The P–S midpoint density in HPS from energy bounds alone

HPS lies in the yz plane, with z pointing from P to S and H on the +y side. It has P–H = 1.46 Å, P–S = 1.95 Å and ∠HPS = 103°. Ĥ is the Coulomb Hamiltonian of 8 electrons (24 more are frozen) in 8 orbitals: 11a′² 12a′² 3a″² 13a′² of Hartree–Fock (RHF) in cc-pVDZ, and the span of their 4 most occupied MP2 natural virtuals. Its rounded integrals define a finite-basis problem, not the continuum one. Energies are in mEh, with totals counted from E(RHF) = −738.831 Eh. The Fock levels are 11a′ −529 (39% on P), 12a′ −448 (51% on P), 3a″ −404 (63% on S), 13a′ −348 (71% on S), 4a″ 45 (60% on P), 14a′ 291 (59% on P), 15a′ 385 and 16a′ 612. Percentages are uncertified weights of orbitals on atoms and, below, of vectors in excitations i → a of the RHF determinant (only the largest are listed).

ψ is the lowest of 924 ¹A′ states (in Cs), and A is the P–S midpoint density, the density of all electrons halfway between those nuclei (in a₀⁻³). Operators are projected on these states. Enclose ⟨A⟩ in ψ from the concavity of the lowest energy of Ĥ + λA, using a sharp floor under the second level and these trial states, found anew at each λ in fixed orbitals: configuration interaction truncated by excitation rank. Bounds are rounded outwards. Widths are taken from the printed bounds; other table entries, intermediate steps and diagnostics use unrounded values.

As exceptions, the worked example's bounds on ⟨A⟩, its δ, each λ* and ratios quoted in the text come from the printed numbers. The Ritz bound U is rounded up, and Temple's L down.

Shell by shell, RHF gives 0.08650 (frozen electrons) + 2×0.02018 (11a′) + 2×0.02267 (12a′) + 2×0.00112 (13a′) ≈ 0.1744. A's spectrum lies between A₋ = 0.086 and A₊ = 0.213. With ψ as a trial state, the lowest ¹A′ level of Ĥ + λ(A − 0.174) obeys E₀(λ) ≤ E₀(0) + λ(⟨A⟩ − 0.174). So ⟨A⟩ is enclosed by a Ritz bound U ≥ E₀(0) and Temple's L = E − σ²/(β − E) ≤ E₀(±λ), where E and σ are a trial state's mean energy and spread. β is the second level (at λ = 0, 56% 3a″ → 4a″) rounded down, and is proved by an untimed Cholesky factorization after lifting the lowest state. λ is in mEh per a₀⁻³.

CISDT (299 functions) has U = −68.7. At λ = 2000, L = −82.49 − 89.167²/(160 + 82.49) ≈ −115.3, so ⟨A⟩ ≥ 0.174 + (−115.3 + 68.7)/2000 ≈ 0.150. At λ = −5000, L = −110.76 − 77.451²/(145 + 110.76) ≈ −134.3, so ⟨A⟩ ≤ 0.174 + (−68.7 + 134.3)/5000 ≈ 0.188.
λ | E | σ | β | L | ⟨A⟩
−10000 | −218.3 | 76.2 | 36 | −241.2 | ≤ 0.192
−5000 | −110.8 | 77.5 | 145 | −134.3 | ≤ 0.188
−2000 | −74.5 | 82.3 | 181 | −101.0 | ≤ 0.191
−1000 | −69.4 | 84.1 | 185 | −97.3 | ≤ 0.203
0 | −68.7 | 85.9 | 184 | −98.0 | –
500 | −70.2 | 86.8 | 182 | −100.1 | ≥ 0.111
1000 | −72.9 | 87.6 | 177 | −103.7 | ≥ 0.139
2000 | −82.5 | 89.2 | 160 | −115.3 | ≥ 0.150
5000 | −148.1 | 94.3 | −4 | −209.8 | ≥ 0.145
10000 | −418.2 | 115 | −373 | −712.7 | ≥ 0.109

Summed over excited states, the uncertified curvature −E₀″(0) is χ = 2×0.0102²/526 (36% 12a′ → 15a′) + 2×0.0114²/633 (24% 12a′ 3a″ → 4a″ 14a′) + 2×0.0190²/634 (43% 11a′ → 15a′) + 2×0.0108²/847 (9.5% 11a′ → 16a′) + … ≈ 4.89×10⁻⁶. If the uncertainty δ = U − L(0) = 29.3 and χ stayed constant, ±λ would give a width of 2δ/λ + χλ, which is least, 0.034, at λ* = √(58.6/(4.89×10⁻⁶)) ≈ 3500. Of the actual 0.038, rounding aside, about 51% comes from the errors of L, 42% from curvature and the rest from the error of U. Upper bounds E cannot replace L: doing so at λ = ±50 would claim [0.17224, 0.17248], and miss the true 0.17212.

For each trial space, trying round λ in a range set by λ*, the excitation gap and A's spread, and with the width in units of 0.00231, the distance from RHF's 0.17443 to the uncertified true 0.17212:
trial | dimension | ms each | δ | λ* | best λ tried | lower | upper | width
RHF | 1 | <0.1 | 450 | 14000 | 2000, −5000 | A₋ | A₊ | 55
CISD | 87 | 0.8 | 34 | 3700 | 2000, −5000 | 0.145 | 0.193 | 21
CISDT | 299 | 9 | 29 | 3500 | 2000, −5000 | 0.150 | 0.188 | 16
CISDTQ | 625 | 44 | 1.2 | 700 | ±500 | 0.1684 | 0.1756 | 3.1
CISDTQ5 | 837 | 110 | 0.59 | 490 | ±500 | 0.1696 | 0.1745 | 2.1
CISDTQ56 | 913 | 130 | 0.0067 | 52 | ±50 | 0.17186 | 0.17238 | 0.23

From CISDT to CISDTQ56, δ shrinks 4300-fold and the width 73-fold. The RHF value, 0.174429, is first excluded by CISDTQ56, and that proves that correlation in this space lowers ⟨A⟩ by 0.00204 to 0.00257 a₀⁻³. Of the uncertified shift, −0.00231, changes of occupation (chiefly 12a′ −0.026, 3a″ −0.080, 13a′ −0.024, 4a″ +0.086 and 14a′ +0.030) supply −0.00069. The other −0.00162 is off-diagonal, A_pq times the density matrix, with its largest terms from 12a′–15a′ (2×0.0153×(−0.0171) ≈ −0.00052), 12a′–16a′ (2×0.0138×(−0.0168) ≈ −0.00046) and 11a′–12a′ (2×0.0214×(−0.00620) ≈ −0.00027).

Varying ∠HPS, with new orbitals, CISDTQ56 gives:
∠HPS | RHF value | β − U | δ | λ | lower | upper
90° | 0.1748 | 253 | 0.0083 | ±50 | 0.17209 | 0.17268
103° | 0.1744 | 257 | 0.0067 | ±50 | 0.17186 | 0.17238
120° | 0.1721 | 253 | 0.0054 | ±50 | 0.16976 | 0.17027
140° | 0.1671 | 223 | 0.0037 | ±50 | 0.16512 | 0.16565
160° | 0.1598 | 166 | 0.0042 | ±50 | 0.15823 | 0.15881